Glauber dynamics of the Ising antiferromagnet in a field on the rectangular lattice

Every site of the rectangular lattice (each site has 2 horizontal bonds and 2 vertical bonds) has a spin + or −. A configuration's weight has a factor 4/5 per horizontal bond with equal spins, 3/5 per vertical bond with equal spins and 5 per +. At rate 1 each site is redrawn given the rest. Bound the generator's least nonzero decay rate Δ, for all large periodic systems whose sides are multiples of 6 cells.

All bounds and ranges are rounded outwards (lower limits down, upper ones up). The percentage width comes from the printed bounds.

Dobrushin's bound. A one-site difference between two coupled copies heals at rate 1. It spreads to a neighbour no faster than its influence, the total variation by which it changes that neighbour's law. So Δ ≥ 1 − Σ influence. Throughout, outside neighbours are treated as independent, even if shared or adjacent, which only adds cases. A site's law, as one neighbour (the partner) changes, with one row for each value of its odds:
other neighbours | odds +:− without the partner | P(+) if the partner is +, − | influence (decimals rounded up)
horizontal bond:
horizontal +, vertical ++ | 36:25 | 144/269, 9/14 | 405/3766
horizontal +, vertical +− | 4:1 | 16/21, 5/6 | 1/14
horizontal +, vertical −− | 100:9 | 80/89, 125/134 | 405/11926
horizontal −, vertical ++ | 9:4 | 9/14, 45/61 | 81/854
horizontal −, vertical +− | 25:4 | 5/6, 125/141 | 5/94
horizontal −, vertical −− | 625:36 | 125/134, 3125/3269 | 0.0232
vertical bond:
horizontal ++, vertical + | 48:25 | 144/269, 16/21 | 1280/5649
horizontal ++, vertical − | 16:3 | 16/21, 80/89 | 256/1869
horizontal +−, vertical + | 3:1 | 9/14, 5/6 | 4/21
horizontal +−, vertical − | 25:3 | 5/6, 125/134 | 20/201
horizontal −−, vertical + | 75:16 | 45/61, 125/141 | 1280/8601
horizontal −−, vertical − | 625:48 | 125/141, 3125/3269 | 0.0695
With the largest influences rounded up, 1 − (2·0.1076 + 2·0.2266) gives Δ ≥ 0.3316.

Pairs. Minus the generator is a sum H of projectors hₓ = 1 − (conditional average over site x), which commute unless adjacent, so H² ≥ H + Σ{h,h′} over bonds. Also {h,h′} ≥ −c(h + h′), with c the two sites' maximal correlation given the rest. The largest distinct values:
bond | their odds without each other | joint weights | c²
horizontal | 36:25, 36:25 | [[1296,1125], [1125,625]] | 455625²/(2421·1750·2421·1750) = 0.01157
vertical | 48:25, 48:25 | [[2304,2000], [2000,625]] | 2560000²/(4304·2625·4304·2625) = 0.05134
So the largest c on each bond equals the largest influence, and this gains nothing on Dobrushin.

The coefficient of h may depend on the other sites, which h leaves alone. An exact check shows {h,h′} + ah + a′h′ ≥ 0 with these a, listed by the site's odds without its partner, for partner +, −:
vertical bond: 48:25 → 0.2, 0.31; 75:16 → 0.14, 0.26; 625:48 → 0.07, 0.22; 16:3 → 0.13, 0.25; 25:3 → 0.09, 0.24; 3:1 → 0.17, 0.3
horizontal bond: 36:25 → 0.09, 0.15; 100:9 → 0.04, 0.06; 625:36 → 0.03, 0.06; 4:1 → 0.07, 0.12; 9:4 → 0.08, 0.15; 25:4 → 0.05, 0.12
Over its bonds, a site's a add up, for example, to 2·0.2 + 2·0.09 = 0.58 amid horizontal ++, vertical ++; 0.31 + 0.13 + 2·0.07 = 0.58 amid horizontal ++, vertical +−; 2·0.17 + 0.15 + 0.08 = 0.57 amid horizontal +−, vertical ++; 0.09 + 0.3 + 0.12 + 0.05 = 0.56 amid horizontal +−, vertical +−; 2·0.25 + 2·0.04 = 0.58 amid horizontal ++, vertical −−; 2·0.14 + 2·0.15 = 0.58 amid horizontal −−, vertical ++; 0.26 + 0.07 + 2·0.12 = 0.57 amid horizontal −−, vertical +−. The largest possible sum is 0.58, so Δ ≥ 0.42.

Clusters. A semidefinite program shares the products in H² among the bonds and the connected sets of k sites, so that each set's Σb{h,h′} + Σah is ≥ 0 for every boundary. Then Δ ≥ 1 − Σa, summed over the sets that contain a site.
k | shapes | boundary cases | Δ ≥ (each a constant) | Δ ≥ (each a depends on the neighbours) | unknowns in the latter | seconds
2 | 2 | 42 | 0.3317 | 0.451 | 24 | 0.04
3 | 3 | 312 | 0.381 | 0.463 | 113 | 0.6
4 | 9 | 2428 | 0.419 | 0.470 | 359 | 33
Without the positive products of non-neighbours, k = 4 gives 0.459.

Upper bound. Δ ≤ ⟨H²⟩/⟨H⟩ for any test function. Take Σεₓuₓ, with u = 1, −1 on +, − and ε alternating in sign. With dₓ = hₓuₓ, the ratio is 1 + 2Σ_bonds Re(ε*ε′)⟨dd′⟩/Σ_sites |ε|²⟨d²⟩. Each average lies between its extremes over all boundary conditions of a surrounding patch:
patch | ⟨d²⟩ | ⟨dd′⟩ horizontal | ⟨dd′⟩ vertical | Δ ≤
8 sites (0.02 s) | 0.663 to 0.894 | 0.0502 to 0.086 | 0.114 to 0.176 | 0.633
10 sites (0.02 s) | 0.671 to 0.868 | 0.0512 to 0.0822 | 0.116 to 0.166 | 0.615
14 sites (0.04 s) | 0.687 to 0.792 | 0.0534 to 0.0719 | 0.119 to 0.156 | 0.565
20 sites (0.6 s) | 0.722 to 0.784 | 0.0555 to 0.0641 | 0.123 to 0.139 | 0.545
Per cell, the last is 1 + (−2·0.0555 − 2·0.123)/(0.784). So 0.470 ≤ Δ ≤ 0.545, a width of 14% of the upper bound.